Bounds along a uniform stretch of LiHeH⁴⁺ (line)

Two electrons move in the continuum around fixed nuclei: Li, H and He lie on a line in that order, with spacing R. In atomic units Ĥ = h₁ + h₂ + 1/r₁₂ + 8/R, with h = −∇²/2 − 3/r_Li − 1/r_H − 2/r_He, and the last term of Ĥ is the Coulomb energy among the centres. A third electron is also added, with its own h and repulsions. The point group is C∞v, of whose rotations about the z axis only multiples of 45° are used to sort the states. Enclose the lowest singlet, triplet, doublet and quartet at R = 0.8, 1.25 and 2, and the two-electron levels between those sizes.

Bounds are rounded outwards (lower ones down, upper ones up), with a²L rounded down and the tangents' coefficients up. Gaps come from the printed numbers.

Certified lower bounds on the lowest few levels of h are:

R | 1σ | 2σ | 3σ | 1π
0.8 | −7.140 | −5.129 | −2.857 | −3.106
1.25 | −6.135 | −4.203 | −3.087 | −2.592
2 | −5.506 | −3.302 | −2.756 | −2.102

The electrons' repulsion is positive, so filling those levels gives a lower bound, called bare. Bazley's bound restores part of the repulsion, by the Cauchy–Schwarz inequality 1/r₁₂ ≥ (Q r₁₂ Q)⁻¹ on a set Q of orbital pairs. Correlated Gaussians give the upper bound. If that lies below Bazley's bound ρ on the next level of the same symmetry (or a later one, if several are treated together), their residual, weighted by the inverse kinetic energy, gives a third lower bound (Temple and Lehmann). The lowest singlet has no node and so is totally symmetric, while for other spins the lower bounds are taken over every symmetry and Gaussians are tried in the likeliest. The leading configurations' weights are uncertified. These first tables omit the Coulomb energy among the centres, and give in brackets the gap to the upper bound as a share of the trial function's mean electron repulsion W.

R | lowest singlet found | W | bare | Bazley | ρ | best enclosure
0.8 | ¹Σ⁺ (1σ)² 93%, 1σ 2σ 5% | 1.412 | −14.280 | −12.779 (7.1%) | −11.267 | [−12.6786820, −12.6786303] (0.0037%)
1.25 | ¹Σ⁺ (1σ)² 93%, 1σ 2σ 4% | 1.470 | −12.270 | −10.734 (9.0%) | −9.803 | [−10.6021401, −10.6020993] (0.0028%)
2 | ¹Σ⁺ (1σ)² 96% | 1.553 | −11.012 | −9.453 (10%) | −8.537 | [−9.2977895, −9.2977182] (0.0046%)

R | lowest triplet found | W | bare | Bazley | ρ | best enclosure
0.8 | ³Σ⁺ 1σ 2σ 99% | 0.722 | −12.269 | −11.534 (1.7%) | −9.248 | [−11.5219731, −11.5219182] (0.0076%)
1.25 | ³Σ⁺ 1σ 2σ 98% | 0.474 | −10.338 | −9.848 (1.9%) | −8.571 | [−9.8389447, −9.8388966] (0.010%)
2 | ³Σ⁺ 1σ 2σ 99% | 0.266 | −8.808 | −8.538 (1.1%) | −7.748 | [−8.5352082, −8.5351660] (0.016%)

R | lowest doublet found | W | bare | Bazley | ρ | best enclosure
0.8 | ²Σ⁺ | 3.029 | −19.409 | −16.310 (5.0%) | −14.688 | [−16.16653, −16.15812] (0.28%)
1.25 | ²Σ⁺ | 2.461 | −16.473 | −13.953 (6.3%) | −12.573 | [−13.80209, −13.79744] (0.19%)
2 | ²Σ⁺ | 2.083 | −14.314 | −12.220 (7.6%) | −11.208 | [−12.06345, −12.06172] (0.083%)

R | lowest quartet found | W | bare | Bazley | ρ | best enclosure
0.8 | ⁴Π | 2.012 | −15.375 | −13.255 (1.7%) | −12.517 | [−13.2414, −13.2208] (1.0%)
1.25 | ⁴Σ⁺ | 1.726 | −13.425 | −11.682 (2.8%) | −11.109 | [−11.6583, −11.6345] (1.4%)
2 | ⁴Σ⁺ | 1.214 | −11.564 | −10.339 (1.3%) | −9.648 | [−10.33179, −10.32356] (0.68%)

The other symmetries are above −13.036 at R = 0.8 and above −11.318 at 1.25, so ⁴Π and ⁴Σ⁺ cross between those sizes.

R | triplet − singlet with Bazley's bounds | with the best
0.8 | [1.1446303, 1.2570818] | [1.1566572, 1.1567638]
1.25 | [0.7540993, 0.8951034] | [0.7631546, 0.7632435]
2 | [0.7597182, 0.9178340] | [0.7625100, 0.7626235]

Scaling lengths by R turns R²Ĥ into a kinetic energy plus R times a fixed potential, so for the total energy R²E is concave. At each size a, adding the centres' unrounded energy gives totals L ≤ E ≤ U. Chords of a²L bound R²E from below, and the trial function, of kinetic energy T, gives the tangent a²T + a(U − T)R from above. U is raised by 0.0001, which covers the rounding of T for R ≥ a/2.

a | singlet [L, U] | T | a²L | tangent | halfway to the next size
0.8 | [−2.6787, −2.6785] | 7.0018 | −1.7144 | 4.4812 − 7.7442R | E(1.025) ∈ [−3.95, −3.29]
1.25 | [−4.2022, −4.2019] | 6.9701 | −6.5660 | 10.8908 − 13.9650R | E(1.625) ∈ [−5.26, −4.46]
2 | [−5.2978, −5.2976] | 7.2184 | −21.1912 | 28.8736 − 25.0320R | —

a | triplet [L, U] | T | a²L | tangent | halfway to the next size
0.8 | [−1.5220, −1.5218] | 7.4887 | −0.9741 | 4.7928 − 7.2084R | E(1.025) ∈ [−3.03, −2.47]
1.25 | [−3.4390, −3.4387] | 6.4608 | −5.3735 | 10.0950 − 12.3743R | E(1.625) ∈ [−4.46, −3.79]
2 | [−4.5353, −4.5350] | 6.3856 | −18.1412 | 25.5424 − 21.8412R | —